Bounds on ground-state correlations in the t–J model on the breathing kagome lattice at n = 1/2

Spin-½ electrons move on an infinite two-dimensional lattice with sites A, B and C in each cell, and the operators c are projected so that no site is doubly occupied. Each cell's bonds, with the far end's cell offset in brackets, are of two types:
  α (up triangles): A–B, A–C, B–C, with t = 1, J = 1
  β (down triangles): B–A(1,0), C–A(0,1), B–C(1,−1), with t = 0.8, J = 0.64
Each site has four bonds.

  H = Σ_bonds [−t T_ij + J(S_i·S_j − (1/4) n_i n_j)],

with T_ij = Σ_σ (c†_iσ c_jσ + h.c.), n_i = n_i↑ + n_i↓ and S_i the spin at i. There are n = 1/2 electrons per site, or 3/2 per cell, and e is the ground-state energy per site. What can be proved about ⟨n(A00) n(B00)⟩ and ⟨T(A00,B00)⟩ and about other local means, in any ground state averaged over the translations and point symmetries of H? Sites are named by position, so B10 is site B of cell (1,0).

Bounds and proved ranges are rounded outwards (lower ends down, upper ends up), and a tiny safety margin can shift even round values. Percentages and ratios come from the printed numbers.

Averaging also over spin rotations changes none of the means bounded here. The state's expectation values (moments) have the given density, and obey four more kinds of constraint. Minimizing and maximizing a mean over all symmetric moments that do so is a semidefinite program, whose dual certifies the range.

Positivity: ⟨O†O⟩ ≥ 0 for every O on one bond, and for all linear combinations of the following. Operators are taken from windows: those of radius 0 to 3, counted in bonds, around the sites A00 B00 C00 A01 B01 C01 hold 6, 15, 30 and 48 sites. The largest supplies c_i. That of radius 0 supplies S_i; n_i; c†_i c_j; c_i c_j; ñ_i c_j; S_i c_j; S_i S_j. Here a pair i, j is a bond; ñ_i = n_i − 2/3. Adjoints and all spin components are included. Positivity is also imposed for all O on the sites A01 B01 C01 C10 A11. These involve 784 moments and give e ≥ −1.149.

Energy: a ground state lies below every trial state. Uncorrelated sites, filled at random, have energy −0.1025. A Fermi sea with one fixed spin direction on each site (a net spin of 0.25 per site) gives e ≤ −0.779. Separate strips holding 8/9 of the bonds, in matrix-product states of bond dimension 120, give e ≤ −1.021. So the moments' energy is held below −1.021.

Stationarity: ⟨[H, O]⟩ = 0 for every number-conserving O. A search among O of low degree gave five independent equations with no new moments.

Stability: the state is a ground state of H − μN for some chemical potential μ, so ⟨O†[H − μN, O]⟩ ≥ 0. This is imposed for linear combinations of one-site operators from the window of radius 0. Since μ is unknown, they have to conserve N. For Hermitian O it is the sum rule ⟨[O, [H, O]]⟩ ≥ 0:
  O = n(A10) gives 2⟨T(A10,B10)⟩ + 1.6⟨T(B00,A10)⟩ ≥ 0;
  O = Sᶻ(A10) gives 0.5⟨T(A10,B10)⟩ − (4/3)⟨S(A10)·S(B10)⟩ + 0.4⟨T(B00,A10)⟩ − (64/75)⟨S(B00)·S(A10)⟩ ≥ 0.

The table has the proved ranges as constraints are added, and then as some are weakened again.
constraints | ⟨n(A00) n(B00)⟩ | ⟨T(A00,B00)⟩ | seconds
single bonds and energy | 0.000 to 0.501 | −0.187 to 1.000 | <0.1
positivity and energy | 0.166 to 0.309 | 0.274 to 0.665 | 3
+ stationarity | 0.166 to 0.309 | 0.274 to 0.665 | 3
+ stability | 0.166 to 0.309 | 0.274 to 0.665 | 3
all four, with the mean-field ceiling −0.779 | 0.166 to 0.410 | 0.010 to 0.667 | 2
no energy ceiling | 0.166 to 0.501 | −0.213 to 0.667 | 2
no energy ceiling and no stability | 0.166 to 0.501 | −0.501 to 0.667 | 2
For ⟨n(A00) n(B00)⟩, stationarity leaves the range as it is. With no ceiling it is 2.3 times as wide. For ⟨T(A00,B00)⟩, stationarity leaves the range as it is. With no ceiling it is 2.3 times as wide, and there stability cuts 25% of the range.

With all constraints, the proved ranges are these, beside uncertified values.
mean | bonds apart | proved range | best trial state | mean field
⟨T(A00,B00)⟩ | 1 | 0.274 to 0.665 | 0.581 | 0.450
⟨T(C00,A01)⟩ | 1 | 0.144 to 0.642 | 0.293 | 0.412
⟨T(A00,A01)⟩ | 2 | −0.164 to 0.347 | 0.111 | −0.155
⟨T(B00,A01)⟩ | 2 | −0.169 to 0.344 | 0.094 | −0.079
⟨S(C00)·S(A01)⟩ | 1 | −0.157 to 0.049 | −0.032 | 0.052
⟨S(A00)·S(B00)⟩ | 1 | −0.168 to 0.021 | −0.101 | 0.050
⟨S(A00)·S(A01)⟩ | 2 | −0.236 to 0.088 | −0.006 | 0.061
⟨S(B00)·S(A01)⟩ | 2 | −0.235 to 0.088 | −0.005 | 0.062
⟨n(A00) n(B00)⟩ | 1 | 0.166 to 0.309 | 0.189 | 0.199
⟨n(C00) n(A01)⟩ | 1 | 0.166 to 0.336 | 0.230 | 0.208
⟨n(A00) n(A01)⟩ | 2 | 0.097 to 0.392 | 0.245 | 0.244

The sign of the spin correlation is left open for ⟨S(C00)·S(A01)⟩, ⟨S(A00)·S(B00)⟩, ⟨S(A00)·S(A01)⟩ and ⟨S(B00)·S(A01)⟩. The ranges exclude the mean-field value of ⟨S(C00)·S(A01)⟩ and ⟨S(A00)·S(B00)⟩. The energy itself is known to 14% of the 0.919 gained over the uncorrelated sites: −1.149 ≤ e ≤ −1.021.